A moment hierarchy for spins 2 on a triakis tetrahedron

All 8 sites have spin s = 2. H = Σ J Sᵢ·Sⱼ over 18 bonds:
J = 1 on the path 1–2–…–8, 1–4, 1–7, 2–4, 2–6, 2–7, 2–8, 3–6, 4–6, 4–7, 5–7, 6–8
It has 390,625 states and 24 site symmetries. Enclose its ground-state energy E₀.

Bounds are rounded outwards (lower ones down, upper ones up). Gaps and percentages come from the printed bounds.

Luttinger–Tisza. As a matrix, J + diag(μ) ⪰ 0 for μ = 2 on {1,3,5,8} and 1.5 on {2,4,6,7}. Then H + ½Σ μSᵢ² is a sum of squares, and E₀ ≥ −½Σ μ s(s+1) = −½(4×2×6 + 4×1.5×6) ≥ −42.000. With s² instead, unentangled states have ⟨H⟩ ≥ −28.000.

Or split H into solvable pieces and their symmetry images, and add up the minima. S(A) sums the spins on the sites A:
  0.5 S₁·S(2,4,7) ≥ −0.5×2×(6 + 1) = −7; likewise S₃·S(2,4,6), S₅·S(4,6,7) and S₈·S(2,6,7)
  0.25 S(1,2,4,7)² ≥ 0; likewise S(2,3,4,6)², S(2,6,7,8)² and S(4,5,6,7)²
Pairs in several pieces get their full J: 2×0.5 = 1 on 1–2, 2–4 (and pairs equivalent by symmetry). Subtract the squares' s(s+1) terms, 4×6 = 24. So E₀ ≥ −4×7 − 24 = −52.

From above, couple spins of sizes a and b to c (a ⊗ b → c), step by step. In a coupled state Sᵢ acts as gᵢS(A) (projection theorem), with g = 1 at first. Joining A to B adds the energy K times the product S(A)·S(B), where K = Σ J gᵢgⱼ over the bonds between them:
  Align S(1,5) to 4: g = 1/2.
  Align S(2,6) to 4: g = 1/2, inner bonds 1×4 = 4.
  Align S(3,8) to 4: g = 1/2.
  Align S(4,7) to 4: g = 1/2, inner bonds 1×4 = 4.
  S(1,5) with S(4,7), 4 ⊗ 4 → 1: product (2 − 20 − 20)/2 = −19, K = 4×1×(1/2)×(1/2) = 1, energy −19; g scales by 1/2 and 1/2.
  S(1,4,5,7) with S(3,8), 1 ⊗ 4 → 5: product (30 − 2 − 20)/2 = 4, K = 2×1×(1/4)×(1/2) = 0.25, energy 1; g scales by (2 + 4)/30 = 1/5 and 4/5.
  S(1,3,4,5,7,8) with S(2,6), 5 ⊗ 4 → 1: product (2 − 30 − 20)/2 = −24, K = 6×1×(1/20)×(1/2) + 4×1×(2/5)×(1/2) = 0.95, energy −22.8.
So E₀ ≤ 2×4 − 19 + 1 − 22.8 = −32.8, with S = 1.

Matrix-product states of spin 2 keeping 10, 30 and 85 multiplets (1 s) certify E₀ ≤ −34.886, −35.278 and −35.341. From below, minimize ⟨H⟩ over moments that obey ⟨O†O⟩ ≥ 0 for O in a growing span of operators, and two commutator conditions that any ground state meets. Quadratics are Sᵢ·Sⱼ, Sᵢ×Sⱼ and the symmetric traceless tensors SᵢᵃSⱼᵇ (also with i = j). Gaps are relative to the best trial energy, −35.341:
  the identity and the 8 spins, which is Luttinger–Tisza with the best μ (4 moments, <0.1 s): E₀ ≥ −42.000, gap 19%
  + quadratics on the 18 bonds (29 moments, <0.1 s): E₀ ≥ −36.405, gap 3.0%
  + quadratics on all 28 pairs (36 moments, <0.1 s): E₀ ≥ −36.041, gap 2.0%
  + ⟨[H, Sᵢ·Sⱼ×Sₖ]⟩ = 0 (36 moments, <0.1 s): E₀ ≥ −36.024, gap 1.9%
  + ⟨[O†, [H, O]]⟩ ≥ 0 (36 moments, 0.1 s): E₀ ≥ −35.914, gap 1.6%
  + Sᵢ(Sⱼ·Sₖ) and Sᵢ·Sⱼ×Sₖ on connected sites (211 moments, 0.3 s): E₀ ≥ −35.562, gap 0.63%
So −4.4453 ≤ E₀/8 ≤ −4.4176. Entanglement gains at least −28 + 35.341 = 7.341, and the enclosure's width, 0.221, is 3.0% of that.

The quadratics gain 5.959 in reaching −36.041. That bound falls to −37.350 (22% of the gain lost) without Sᵢ·Sⱼ, falls to −41.406 (90% of the gain lost) without Sᵢ×Sⱼ and falls to −36.065 (under 1% of the gain lost) without the tensors.

Uncertified mean ⟨Sᵢ·Sⱼ⟩ in the last relaxation (trial state in brackets):
  distance 1: −3.32 (−3.30) on 12 pairs like 1–2, 0.71 (0.70) on 6 pairs like 2–4
  distance 2: 2.83 (2.91) on 6 pairs like 1–3, −0.65 (−0.77) on 4 pairs like 1–6
The pieces' gap of 47% arises as the trial state's unrounded correlations give 0.5 S₁·S(2,4,7) ≈ −4.9 against −7 and 0.25 S(1,2,4,7)² ≈ 2.1 against 0.

With ⟨H⟩ at most the trial energy, quadratics and commutators certify that in any ground state ⟨Sᵢ·Sⱼ⟩, averaged over the 6 pairs like 2–4, is in [−0.26, 1.73], which leaves its sign open. Likewise 1.9 ≤ S(S+1) ≤ 11.5, so the total spin is between 1 and 2.